Contact wells on a ring

(a) A particle on a ring of length 7 has H = −d²/dx² − Σgᵢδ(x − xᵢ) (ħ²/2m = 1), with g = (−3/2, 3/2, −3, 2, 2) at the points 0, 2, 3, 4, 6. Enclose the lowest energy E₀.
(b) As in (a), with g = (−3/2, 3, −3, 2, 2).

Bounds are rounded outwards (lower ones down, upper ones up). Gaps and percentages come from the rounded numbers as printed.

(a) At fixed values v on the wells, the least ∫(ψ′² + κ²ψ²) is κv·Mv. A stretch of length L adds coth κL to M's diagonal at both ends and −1/sinh κL between them. So E₀ ≥ −κ² exactly when κM − diag g ≥ 0, and as no off-diagonal entry is positive it is enough that κ(Mv)ᵢ ≥ gᵢvᵢ for one positive v. Rational e^κ makes M rational.

κ = ln 4 gives (coth, 1/sinh) = (17/15, 8/15) for L = 1 and (257/255, 32/255) for L = 2. With v = (1, 1, 1, 1, 1),
  (126/85) ln 4 ≥ −3/2, as (Mv)₁ = 182/85 − 32/255 − 8/15 = 126/85
  (126/85) ln 4 ≥ 3/2, as (Mv)₂ = −32/255 + 182/85 − 8/15 = 126/85
  (6/5) ln 4 ≥ −3, as (Mv)₃ = −8/15 + 34/15 − 8/15 = 6/5
  (126/85) ln 4 ≥ 2, as (Mv)₄ = −8/15 + 182/85 − 32/255 = 126/85
  (126/85) ln 4 ≥ 2, as (Mv)₅ = −8/15 − 32/255 + 182/85 = 126/85
so E₀ ≥ −ln²4 > −1.922.

κ = ln 3 gives (coth, 1/sinh) = (5/4, 3/4) for L = 1 and (41/40, 9/40) for L = 2. With v = (3, 3, 2, 10, 10),
  −(27/20) ln 3 ≥ −9/2, as (Mv)₁ = 273/40 − 27/40 − 15/2 = −27/20
  (93/20) ln 3 ≥ 9/2, as (Mv)₂ = −27/40 + 273/40 − 3/2 = 93/20
  −(19/4) ln 3 ≥ −6, as (Mv)₃ = −9/4 + 5 − 15/2 = −19/4
  19 ln 3 ≥ 20, as (Mv)₄ = −3/2 + 91/4 − 9/4 = 19
  (73/4) ln 3 ≥ 20, as (Mv)₅ = −9/4 − 9/4 + 91/4 = 73/4
so E₀ ≥ −ln²3 > −1.207.

κ = ln(11/4) gives (coth, 1/sinh) = (137/105, 88/105) for L = 1 and (14897/14385, 3872/14385) for L = 2. Then v = (1, 1, 1, 3, 3) has Mv = (−6374/14385, 2534/2055, −26/35, 77326/14385, 77326/14385), and κv·Mv = (−6374/14385 + 2534/2055 − 26/35 + 77326/4795 + 77326/4795) ln(11/4) < −3/2 + 3/2 − 3 + 18 + 18 = Σgv². So E₀ ≤ −ln²(11/4) < −1.023.

So −1.207 ≤ E₀ ≤ −1.023, a gap of 17% of |E₀|. Numerically (uncertified) E₀ ≈ −1.1110. On the same scale the lower bounds −1.922 and −1.207 miss it by 73% and 8.6%, and the upper by 7.9%.

(b) κ = ln 7 gives (coth, 1/sinh) = (25/24, 7/24) for L = 1 and (1201/1200, 49/1200) for L = 2. With v = (1, 1, 1, 1, 1),
  (171/100) ln 7 ≥ −3/2, as (Mv)₁ = 817/400 − 49/1200 − 7/24 = 171/100
  (171/100) ln 7 ≥ 3, as (Mv)₂ = −49/1200 + 817/400 − 7/24 = 171/100
  (3/2) ln 7 ≥ −3, as (Mv)₃ = −7/24 + 25/12 − 7/24 = 3/2
  (171/100) ln 7 ≥ 2, as (Mv)₄ = −7/24 + 817/400 − 49/1200 = 171/100
  (171/100) ln 7 ≥ 2, as (Mv)₅ = −7/24 − 49/1200 + 817/400 = 171/100
so E₀ ≥ −ln²7 > −3.79.

κ = ln(9/2) gives (coth, 1/sinh) = (85/77, 36/77) for L = 1 and (6577/6545, 648/6545) for L = 2. With v = (1, 5, 1, 1, 1),
  (682/595) ln(9/2) ≥ −3/2, as (Mv)₁ = 13802/6545 − 648/1309 − 36/77 = 682/595
  (65302/6545) ln(9/2) ≥ 15, as (Mv)₂ = −648/6545 + 13802/1309 − 36/77 = 65302/6545
  −(46/77) ln(9/2) ≥ −3, as (Mv)₃ = −180/77 + 170/77 − 36/77 = −46/77
  (1442/935) ln(9/2) ≥ 2, as (Mv)₄ = −36/77 + 13802/6545 − 648/6545 = 1442/935
  (1442/935) ln(9/2) ≥ 2, as (Mv)₅ = −36/77 − 648/6545 + 13802/6545 = 1442/935
so E₀ ≥ −ln²(9/2) > −2.27.

κ = ln 4 gives (coth, 1/sinh) = (17/15, 8/15) for L = 1 and (257/255, 32/255) for L = 2. Then v = (0, 1, 0, 0, 0) has Mv = (−32/255, 182/85, −8/15, 0, 0), and κv·Mv = (182/85) ln 4 < 3 = Σgv². So E₀ ≤ −ln²4 < −1.92.

So −2.27 ≤ E₀ ≤ −1.92, a gap of 16% of |E₀|. Numerically (uncertified) E₀ ≈ −2.133. On the same scale the lower bounds −3.79 and −2.27 miss it by 78% and 6.4%, and the upper by 10%.